# What squares of pair operators can't prove: 8 electrons in 6 orbitals of sulfur trioxide with its S–O4 bond stretched to 2.90 Å

Sulfur trioxide (O₃S, SMILES O=S(=O)=O, with its heavy atoms numbered from the left), with its S–O4 bond stretched from 1.42 to 2.90 Å. Bond lengths in Å: O1–S, S–O3 1.42. We keep 8 electrons in 6 localized RHF/6-31G orbitals, and freeze the other 32. Filled in the mean field: 1 = σ(O1–S), 2 = sp(O3), 3 = π(O1–S), 4 = π(S–O3). Empty: 5 = π*(O1–S–O3), 6 = σ*(O1–S).

H = Σ h_pq E_pq + ½ Σ (pq|rs) (E_pq E_rs − δ_qr E_ps), where E_pq = a†_p↑ a_q↑ + a†_p↓ a_q↓. It is defined by these rounded integrals, in units of 10 millihartree, with h_pq = h_qp and (pq|rs) = (qp|rs) = (rs|pq). Any others are zero.
h11 = −428, h22 = −388, h33 = −327, h44 = −345, h55 = −304, h66 = −288, h12 = 3, h16 = −18, h35 = −9, h45 = −24
(11|11) = 81, (11|22) = 24, (11|33) = 59, (11|44) = 30, (11|55) = 44, (11|66) = 61, (22|22) = 86, (22|33) = 22, (22|44) = 61, (22|55) = 39, (22|66) = 29, (33|33) = 58, (33|44) = 27, (33|55) = 42, (33|66) = 49, (44|44) = 58, (44|55) = 42, (44|66) = 33, (55|55) = 43, (55|66) = 42, (66|66) = 53
(13|13) = 6, (15|15) = 2, (16|16) = 15, (24|24) = 9, (25|25) = 4, (26|26) = 1, (34|34) = 2, (35|35) = 12, (36|36) = 2, (45|45) = 12, (46|46) = 1, (56|56) = 2
(11|16) = 12, (11|26) = 2, (11|35) = 10, (11|45) = −8, (22|12) = 1, (22|16) = −3, (22|26) = −4, (22|34) = −4, (22|35) = −7, (22|45) = 21, (33|16) = 11, (33|26) = 1, (33|34) = −2, (33|35) = 13, (33|45) = −7, (44|16) = −4, (44|26) = −1, (44|34) = −2, (44|35) = −7, (44|45) = 13, (55|16) = 1, (66|16) = 7, (66|26) = 1, (66|35) = 6, (66|45) = −5
(12|16) = 1, (13|15) = 1, (13|36) = 1, (13|46) = −1, (13|56) = 3, (14|15) = −1, (14|36) = −1, (15|36) = 2, (16|34) = −3, (16|35) = 10, (16|45) = −1, (23|24) = −2, (23|25) = −1, (24|25) = 6, (26|35) = 1, (26|45) = −1, (34|35) = −3, (34|45) = −3, (35|45) = −2, (46|56) = −1

Proved bounds are rounded outwards, and gaps and percentages come from the printed numbers. Means, estimates and other approximate numbers below are rounded one at a time, so a list of them can miss its exact total in the last digit, and one that shows as zero may just be small.

A lower bound L on the lowest energy E of 8 electrons is proved by writing H − L as a sum of squares |A|² = A†A, plus terms that vanish for 8 electrons. Suppose that each A is a linear combination of annihilators and products of two annihilators, or is the adjoint of one. These are the D and Q conditions on the two-electron density matrix. How high can L be? It can't exceed the mean of H under any linear rule for taking means that gives 1 the mean 1, those vanishing terms the mean 0, and each such square a nonnegative mean, even if no state has those means. The aim is to build such a rule by hand, with as low an energy as possible, and then to find a square of another type that rules it out.

## How pairs couple

The mean-field determinant Φ = |222200⟩ has the energy −2·428 − 2·388 − 2·327 − 2·345 + 81 + 86 + 58 + 58 + 4·24 + 4·59 + 4·30 + 4·22 + 4·61 + 4·27 − 2·6 − 2·9 − 2·2 = −1835. Let P_pp = a_p↓ a_p↑ and P_pq = a_q↓ a_p↑ + a_p↓ a_q↑ remove singlet pairs, and let R_pq = (√2 a_q↑ a_p↑, a_q↓ a_p↑ + a_q↑ a_p↓, √2 a_q↓ a_p↓) remove a triplet pair. Write P12 for P_pq with p = 1 and q = 2, and so on. Each of these operators with p ≠ q is √2 times a normalized one.

H moves a normalized pair from the filled orbitals i, j to the empty orbitals a, b with the amplitude (ia|jb) + (ib|ja) for a singlet and (ia|jb) − (ib|ja) for a triplet, except that each doubly occupied orbital brings a factor 1/√2. Where that factor occurs once, we use 0.7, which keeps the numbers rational and just shrinks that excitation by 1%.

| singlet from | to 55 | to 56 | to 66 |
| --- | --- | --- | --- |
| 11 | 2 | 0 | 15 |
| 12 | 0 | 0 | 0 |
| 13 | 0 | 12 | 0 |
| 14 | 0 | −1 | 0 |
| 22 | 4 | 0 | 1 |
| 23 | 0 | 1 | 0 |
| 24 | 0 | −1 | 0 |
| 33 | 12 | 0 | 2 |
| 34 | −2.8 | 0 | 0 |
| 44 | 12 | 0 | 1 |

| triplet from | to 56 |
| --- | --- |
| 12 | 0 |
| 13 | −8 |
| 14 | 1 |
| 23 | −1 |
| 24 | 1 |
| 34 | 0 |

## A density matrix that no state has

In a real state, each excitation with the amplitude t has to be paid for with a probability t² of being excited. But pair operators can't tell whether several excitations share the same probability. Choose some filled orbitals and as many empty ones, and let Ω be Φ with all the electrons of the first moved into the second. Match the pairs in the first set one-to-one with those in the second, singlets with singlets and triplets with triplets, and let χ be the sum of those pair excitations of Φ, each with the sign that lowers the energy. Then take means with
ρ = (|Φ⟩⟨Φ| + t |χ⟩⟨Φ| + t |Φ⟩⟨χ| + t² |Ω⟩⟨Ω|)/(1 + t²).
With two or more orbitals in each set, this isn't a positive operator. But if A removes two electrons, with the vectors of coefficients x on the chosen filled pairs and y on the chosen empty ones, then |AΦ| ≥ |x|, |AΩ| ≥ |y| and |⟨Aχ|AΦ⟩| ≤ |x||y|. So the mean of |A|² is at least (|x| − t|y|)²/(1 + t²) ≥ 0. The same holds if A adds two, with x and y exchanged, and operators that add or remove one electron don't see χ at all. With v = −⟨χ|H|Φ⟩, which is the sum of the sizes of the matched amplitudes with each triplet counted three times, and Δ for the energy of Ω above Φ, the mean of H lies (2tv − t²Δ)/(1 + t²) below that in Φ. The best t makes this √(Δ²/4 + v²) − Δ/2. Of the choices that empty just one orbital, the table has only the main ones.

| emptied | filled | v for the best matching | Δ | lowering |
| --- | --- | --- | --- | --- |
| 1 | 6 | 15 | 248 | 0.90 |
| 3 | 5 | 12 | 79 | 1.78 |
| 4 | 5 | 12 | 81 | 1.74 |
| 12 | 56 | 15 + 4 = 19 | 397 | 0.91 |
| 13 | 56 | 15 + 12 + 12 + 3·8 = 63 | 351 | 10.97 |
| 14 | 56 | 15 + 1 + 12 + 3·1 = 31 | 311 | 3.06 |
| 23 | 56 | 1 + 1 + 12 + 3·1 = 17 | 284 | 1.01 |
| 24 | 56 | 1 + 1 + 12 + 3·1 = 17 | 486 | 0.59 |
| 34 | 56 | 2 + 12 = 14 | 190 | 1.03 |

The best choice has Ω = |020222⟩ and
χ = (−P66†P11 − 0.5 P56†P13 − P55†P33 + 0.5 R56†·R13) Φ.
The best t is the unrounded lowering divided by v, so take t = 0.17. The mean of H is then −1835 − 11.2761/1.0289 ≤ −1845.95, and no proof from these squares can give a higher L.

For comparison, diagonalizing gives E ≈ −1841.49, and solving the semidefinite program shows that the best such proof gives L ≈ −1849.73 (both computed, not proved). So the true correlation energy is about 6.49, these squares allow 14.73, and ρ accounts for 54% of the difference.

## Looking for a square that it makes negative

The flaw in ρ is that one rare event, Ω, supports many excitations at once. An operator that undoes one electron's excitation can see that, because it meets every pair excitation that this electron is part of. So try squares of A + Σ c B, where A is E_ia, or the spin vector S_ia = ½ a_i† σ a_a with σ the Pauli matrices, and each B is an excitation E_bj or S_bj. Here i and j are among the orbitals that Ω empties, and a and b among those that it fills. Leaving out the factor 1/(1 + t²), the mean of |E_ia|² is 2t², from Ω, that of |E_bj|² is 2, from Φ, and that of E_ia†E_bj is t m, where m = ⟨χ|E_ai E_bj|Φ⟩. Different B have no cross terms. The best coefficients are therefore c = −t m/2, and leave (2 − Σ m²/2) t². For spin vectors, with m = ⟨χ|S_ai·S_bj|Φ⟩, each 2 becomes 1.5.

| A | m | lowest mean, divided by t² |
| --- | --- | --- |
| E16 | −2 with E61, −4 with E53 | −8.00 |
| E35 | −4 with E61, −2 with E53 | −8.00 |

The lowest mean is exactly zero for the other choices of A, which are E15, E36, S15, S16, S35 and S36.

So ρ fails the G condition. Take the square |E16 + 0.17 E61 + 0.34 E53|². Its values in Φ, between Φ and χ, and in Ω are 0.289, −1.7 and 2, so its mean is
(0.289 − 3.4 t + 2 t²)/(1 + t²) ≈ −0.22.
A square can't have a negative mean in any state, so no state, pure or mixed, has the one- and two-electron density matrices of ρ.

## What such squares add to the proof

A square can raise L only if it is negative under every rule that reaches L, and it stays useful in a tight proof only if it is nearly zero in the true ground state. These can pull apart, so beside each of the most negative ones, up to five in all, try the same operators with the coefficients that make it smallest in the ground state. The last column is the rise in the best L when that one square is allowed too (computed, not proved).

| operator to square | mean with ρ | mean in the ground state | rise in L |
| --- | --- | --- | --- |
| E16 + 0.17 E61 + 0.34 E53 | −0.225 | 0.156 | 1.97 |
| E16 + 0.05 E61 + 0.08 E53 | −0.065 | 0.003 | 1.63 |
| E35 + 0.34 E61 + 0.17 E53 | −0.225 | 0.157 | 0.78 |
| E35 + 0.08 E61 + 0.15 E53 | −0.093 | 0.018 | 0.11 |

## Result

It is proved that squares of pair operators alone can't give a bound above −1845.95 for this Hamiltonian, which is about 45 millihartree below the computed E. With all the squares in the last table they would give about −1847.27, and with every square of a one-electron operator (the full G condition) about −1841.71.

# The same method for 8 electrons in 6 orbitals of formic anhydride with its C2–O3–C4–O5 dihedral at 30°

Formic anhydride (C₂H₂O₃, SMILES O=COC=O, with its heavy atoms numbered from the left), turned about its O3–C4 bond so that the dihedral C2–O3–C4–O5 is 30° (from 0°). Bond lengths in Å: C4–O5 1.18; C4–H7 1.10. We keep 8 electrons in 6 localized RHF/6-31G* orbitals, and freeze the other 30. Filled in the mean field: 1 = sp(O5), 2 = σ(C4–H7), 3 = p(O3), 4 = π(C4–O5). Empty: 5 = π*(C4–O5), 6 = σ*(C4–H7).

H = Σ h_pq E_pq + ½ Σ (pq|rs) (E_pq E_rs − δ_qr E_ps), where E_pq = a†_p↑ a_q↑ + a†_p↓ a_q↓. It is defined by these rounded integrals, in units of 10 millihartree, with h_pq = h_qp and (pq|rs) = (qp|rs) = (rs|pq). Any others are zero.
h11 = −381, h22 = −332, h33 = −285, h44 = −351, h55 = −310, h66 = −241, h12 = 3, h13 = 1, h16 = −3, h23 = 3, h26 = −34, h34 = −4, h35 = −11, h36 = 1, h45 = 17, h56 = −1
(11|11) = 88, (11|22) = 26, (11|33) = 21, (11|44) = 59, (11|55) = 48, (11|66) = 28, (22|22) = 72, (22|33) = 29, (22|44) = 36, (22|55) = 45, (22|66) = 65, (33|33) = 71, (33|44) = 26, (33|55) = 34, (33|66) = 29, (44|44) = 60, (44|55) = 53, (44|66) = 36, (55|55) = 55, (55|66) = 44, (66|66) = 64
(14|14) = 6, (15|15) = 5, (16|16) = 1, (24|24) = 1, (25|25) = 4, (26|26) = 16, (35|35) = 3, (45|45) = 15, (46|46) = 1, (56|56) = 3
(11|12) = 1, (11|16) = 2, (11|26) = 4, (11|34) = −2, (11|35) = 4, (11|45) = −20, (22|12) = −1, (22|16) = −1, (22|26) = 2, (22|34) = 2, (22|35) = 3, (22|36) = −1, (22|45) = 10, (33|23) = −1, (33|26) = 4, (33|35) = −8, (33|36) = 2, (33|45) = 5, (44|16) = 1, (44|26) = 7, (44|34) = −1, (44|35) = 4, (44|45) = −10, (55|12) = −1, (55|26) = 11, (55|34) = 1, (55|35) = 4, (55|45) = 1, (66|12) = −1, (66|16) = −1, (66|34) = 2, (66|35) = 3, (66|36) = −1, (66|45) = 8
(13|14) = −1, (13|15) = 1, (14|15) = −5, (15|25) = −1, (16|45) = −1, (23|25) = 1, (24|25) = 2, (24|46) = 1, (24|56) = 1, (25|46) = 1, (25|56) = 3, (26|34) = 1, (26|35) = 1, (26|45) = 3, (34|45) = 2, (46|56) = 1

A lower bound L on the lowest energy E of 8 electrons is proved by writing H − L as a sum of squares |A|² = A†A, plus terms that vanish for 8 electrons. Suppose that each A is a linear combination of annihilators and products of two annihilators, or is the adjoint of one.

## How pairs couple

The mean-field determinant Φ = |222200⟩ has the energy −2·381 − 2·332 − 2·285 − 2·351 + 88 + 72 + 71 + 60 + 4·26 + 4·21 + 4·59 + 4·29 + 4·36 + 4·26 − 2·6 − 2·1 = −1633.

| singlet from | to 55 | to 56 | to 66 |
| --- | --- | --- | --- |
| 11 | 5 | 0 | 1 |
| 12 | −1.4 | 0 | 0 |
| 13 | 0 | 0 | 0 |
| 14 | 0 | −1 | 0 |
| 22 | 4 | 0 | 16 |
| 23 | 0 | 1 | 0 |
| 24 | 0 | 4 | 0 |
| 33 | 3 | 0 | 0 |
| 34 | 0 | 0 | 0 |
| 44 | 15 | 0 | 1 |

| triplet from | to 56 |
| --- | --- |
| 12 | 0 |
| 13 | 0 |
| 14 | 1 |
| 23 | −1 |
| 24 | −2 |
| 34 | 0 |

## A density matrix that no state has

Of the choices that empty just one orbital, the table has only the main ones.

| emptied | filled | v for the best matching | Δ | lowering |
| --- | --- | --- | --- | --- |
| 2 | 6 | 16 | 180 | 1.41 |
| 4 | 5 | 15 | 91 | 2.41 |
| 12 | 56 | 5 + 16 = 21 | 353 | 1.24 |
| 13 | 56 | 5 | 452 | 0.06 |
| 14 | 56 | 1 + 1 + 15 + 3·1 = 20 | 491 | 0.81 |
| 23 | 56 | 16 + 1 + 3 + 3·1 = 23 | 344 | 1.53 |
| 24 | 56 | 16 + 4 + 15 + 3·2 = 41 | 269 | 6.11 |
| 34 | 56 | 15 | 350 | 0.64 |

The best choice has Ω = |202022⟩ and
χ = (−P66†P22 − 0.5 P56†P24 − P55†P44 + 0.5 R56†·R24) Φ.
The best t is the unrounded lowering divided by v, so take t = 0.15. The mean of H is then −1633 − 6.2475/1.0225 ≤ −1639.11, and no proof from these squares can give a higher L.

For comparison, diagonalizing gives E ≈ −1637.50, and solving the semidefinite program shows that the best such proof gives L ≈ −1641.05 (both computed, not proved). So the true correlation energy is about 4.50, these squares allow 8.05, and ρ accounts for 45% of the difference.

## Looking for a square that it makes negative

| A | m | lowest mean, divided by t² |
| --- | --- | --- |
| E26 | −2 with E62, −4 with E54 | −8.00 |
| E45 | −4 with E62, −2 with E54 | −8.00 |

The lowest mean is exactly zero for the other choices of A, which are E25, E46, S25, S26, S45 and S46.

So ρ fails the G condition. Take the square |E26 + 0.15 E62 + 0.3 E54|². Its values in Φ, between Φ and χ, and in Ω are 0.225, −1.5 and 2, so its mean is
(0.225 − 3 t + 2 t²)/(1 + t²) ≈ −0.18.
A square can't have a negative mean in any state, so no state, pure or mixed, has the one- and two-electron density matrices of ρ.

## What such squares add to the proof

The last column is the rise in the best L when that one square is allowed too (computed, not proved).

| operator to square | mean with ρ | mean in the ground state | rise in L |
| --- | --- | --- | --- |
| E26 + 0.15 E62 + 0.3 E54 | −0.176 | 0.160 | 0.06 |
| E26 + 0.09 E62 + 0.02 E54 | −0.016 | 0.002 | 0.90 |
| E45 + 0.3 E62 + 0.15 E54 | −0.176 | 0.158 | 0.04 |
| E45 + 0.02 E62 + 0.16 E54 | −0.022 | 0.004 | 0.57 |

## Result

It is proved that squares of pair operators alone can't give a bound above −1639.11 for this Hamiltonian, which is about 16 millihartree below the computed E. With all the squares in the last table they would give about −1639.69, and with every square of a one-electron operator (the full G condition) about −1637.68.

# The same method for 6 electrons in 6 orbitals of the cation [C+]1=CO1

The cation C₂HO⁺ (SMILES [C+]1=CO1, with its heavy atoms numbered from the left). Bond lengths in Å: C2–O 1.26; C2–H 1.09. We keep 6 electrons in 6 localized RHF/6-31G orbitals, and freeze the other 14. Filled in the mean field: 1 = σ(C2–H), 2 = π(C2–O), 3 = sp(C1). Empty: 4 = π*(C2–O), 5 = p(C1), 6 = σ*(C2–H).

H = Σ h_pq E_pq + ½ Σ (pq|rs) (E_pq E_rs − δ_qr E_ps), where E_pq = a†_p↑ a_q↑ + a†_p↓ a_q↓. It is defined by these rounded integrals, in units of 5 millihartree, with h_pq = h_qp and (pq|rs) = (qp|rs) = (rs|pq). Any others are zero.
h11 = −585, h22 = −575, h33 = −516, h44 = −509, h55 = −490, h66 = −380, h16 = −44, h24 = −8, h25 = −2, h36 = −2, h45 = −5
(11|11) = 142, (11|22) = 65, (11|33) = 45, (11|44) = 99, (11|55) = 51, (11|66) = 130, (22|22) = 118, (22|33) = 65, (22|44) = 93, (22|55) = 82, (22|66) = 60, (33|33) = 133, (33|44) = 56, (33|55) = 111, (33|66) = 42, (44|44) = 114, (44|55) = 68, (44|66) = 89, (55|55) = 117, (55|66) = 48, (66|66) = 135
(12|12) = 2, (14|14) = 11, (16|16) = 31, (23|23) = 2, (24|24) = 23, (25|25) = 15, (26|26) = 1, (35|35) = 19, (45|45) = 4, (46|46) = 5
(11|13) = 1, (11|16) = 7, (11|24) = 20, (11|25) = −5, (11|45) = −5, (22|13) = 1, (22|16) = 12, (22|24) = −20, (22|25) = −17, (22|45) = 9, (33|13) = −1, (33|16) = 7, (33|24) = −4, (33|25) = 17, (33|36) = 1, (33|45) = −4, (44|16) = 22, (44|24) = 10, (44|25) = −10, (44|45) = −1, (55|13) = −1, (55|16) = 8, (55|24) = −7, (55|25) = 13, (55|36) = 1, (55|45) = −2, (66|13) = 1, (66|16) = −8, (66|24) = 16, (66|25) = −4, (66|45) = −4
(12|14) = 4, (12|15) = −1, (12|26) = 1, (12|46) = 3, (13|25) = −1, (14|15) = −2, (14|26) = 3, (14|35) = 1, (14|46) = 7, (14|56) = −1, (15|35) = −1, (15|46) = −1, (16|24) = 6, (16|25) = −1, (16|36) = 1, (16|45) = −2, (23|34) = −1, (23|35) = 6, (24|25) = 8, (24|45) = −8, (25|45) = −6, (26|46) = 2, (34|35) = −2, (46|56) = −1

A lower bound L on the lowest energy E of 6 electrons is proved by writing H − L as a sum of squares |A|² = A†A, plus terms that vanish for 6 electrons. Suppose that each A is a linear combination of annihilators and products of two annihilators, or is the adjoint of one.

## How pairs couple

The mean-field determinant Φ = |222000⟩ has the energy −2·585 − 2·575 − 2·516 + 142 + 118 + 133 + 4·65 + 4·45 + 4·65 − 2·2 − 2·2 = −2267.

| singlet from | to 44 | to 45 | to 46 | to 55 | to 56 | to 66 |
| --- | --- | --- | --- | --- | --- | --- |
| 11 | 11 | −2.8 | 0 | 0 | 0 | 31 |
| 12 | 0 | 0 | 9 | 0 | −1 | 0 |
| 13 | 0 | 1 | 0 | −1.4 | 0 | 1.4 |
| 22 | 23 | 11.2 | 0 | 15 | 0 | 1 |
| 23 | 0 | 0 | 0 | 0 | 0 | 0 |
| 33 | 0 | −2.8 | 0 | 19 | 0 | 0 |

| triplet from | to 45 | to 46 | to 56 |
| --- | --- | --- | --- |
| 12 | 0 | −3 | 1 |
| 13 | 1 | 0 | 0 |
| 23 | 0 | 0 | 0 |

## A density matrix that no state has

Of the choices that empty just one orbital, the table has only the main ones.

| emptied | filled | v for the best matching | Δ | lowering |
| --- | --- | --- | --- | --- |
| 1 | 6 | 31 | 373 | 2.56 |
| 2 | 4 | 23 | 214 | 2.44 |
| 3 | 5 | 19 | 102 | 3.42 |
| 12 | 45 | 11 + 15 = 26 | 495 | 1.36 |
| 12 | 46 | 31 + 9 + 23 + 3·3 = 72 | 577 | 8.85 |
| 12 | 56 | 31 + 1 + 15 + 3·1 = 50 | 646 | 3.85 |
| 13 | 45 | 11 + 1 + 19 + 3·1 = 34 | 356 | 3.22 |
| 13 | 46 | 31 | 616 | 1.56 |
| 13 | 56 | 31 + 19 = 50 | 475 | 5.21 |
| 23 | 45 | 23 + 19 = 42 | 314 | 5.52 |
| 23 | 46 | 23 | 888 | 0.60 |
| 23 | 56 | 1 + 19 = 20 | 605 | 0.66 |
| 123 | 456 | 31 + 9 + 1 + 23 + 19 + 3·3 + 3·1 = 95 | 677 | 13.08 |

The best choice has Ω = |000222⟩ and
χ = (−P66†P11 − 0.5 P46†P12 − 0.5 P45†P13 − P44†P22 − P55†P33 + 0.5 R46†·R12 − 0.5 R45†·R13) Φ.
The best t is the unrounded lowering divided by v, so take t = 0.14. The mean of H is then −2267 − 13.3308/1.0196 ≤ −2280.07, and no proof from these squares can give a higher L.

For comparison, diagonalizing gives E ≈ −2278.48, and solving the semidefinite program shows that the best such proof gives L ≈ −2305.13 (both computed, not proved). So the true correlation energy is about 11.48, these squares allow 38.13, and ρ accounts for 6.0% of the difference.

## Looking for a square that it makes negative

| A | m | lowest mean, divided by t² |
| --- | --- | --- |
| E14 | 2 with E62, −4 with E53 | −8.00 |
| E16 | −2 with E61, −4 with E42 | −8.00 |
| E24 | −4 with E61, −2 with E42 | −8.00 |
| E25 | none | 2.00 |
| E35 | −4 with E41, −2 with E53 | −8.00 |
| E36 | none | 2.00 |
| S25 | none | 1.50 |
| S36 | none | 1.50 |

The lowest mean is exactly zero for the other choices of A, which are E15, E26, E34, S14, S15, S16, S24, S26, S34 and S35.

So ρ fails the G condition. Take the square |E14 − 0.14 E62 + 0.28 E53|². Its values in Φ, between Φ and χ, and in Ω are 0.196, −1.4 and 2, so its mean is
(0.196 − 2.8 t + 2 t²)/(1 + t²) ≈ −0.15.
A square can't have a negative mean in any state, so no state, pure or mixed, has the one- and two-electron density matrices of ρ.

## What such squares add to the proof

The last column is the rise in the best L when that one square is allowed too (computed, not proved).

| operator to square | mean with ρ | mean in the ground state | rise in L |
| --- | --- | --- | --- |
| E14 − 0.14 E62 + 0.28 E53 | −0.154 | 0.190 | 0.00 |
| E14 + 0.01 E62 + 0.01 E53 | 0.033 | 0.004 | 0.00 |
| E16 + 0.14 E61 + 0.28 E42 | −0.154 | 0.133 | 0.00 |
| E16 + 0.08 E61 + 0.03 E42 | −0.024 | 0.001 | 0.00 |
| E24 + 0.28 E61 + 0.14 E42 | −0.154 | 0.139 | 0.00 |
| E24 + 0.03 E61 + 0.12 E42 | −0.030 | 0.010 | 0.00 |
| E35 + 0.28 E41 + 0.14 E53 | −0.154 | 0.147 | 0.00 |
| E35 + 0.01 E41 + 0.18 E53 | −0.008 | 0.001 | 0.00 |

To these digits, none of these squares raises L by itself.

## Result

It is proved that squares of pair operators alone can't give a bound above −2280.07 for this Hamiltonian, which is about 8.0 millihartree below the computed E. With all the squares in the last table they would give about −2305.13, and with every square of a one-electron operator (the full G condition) about −2280.12.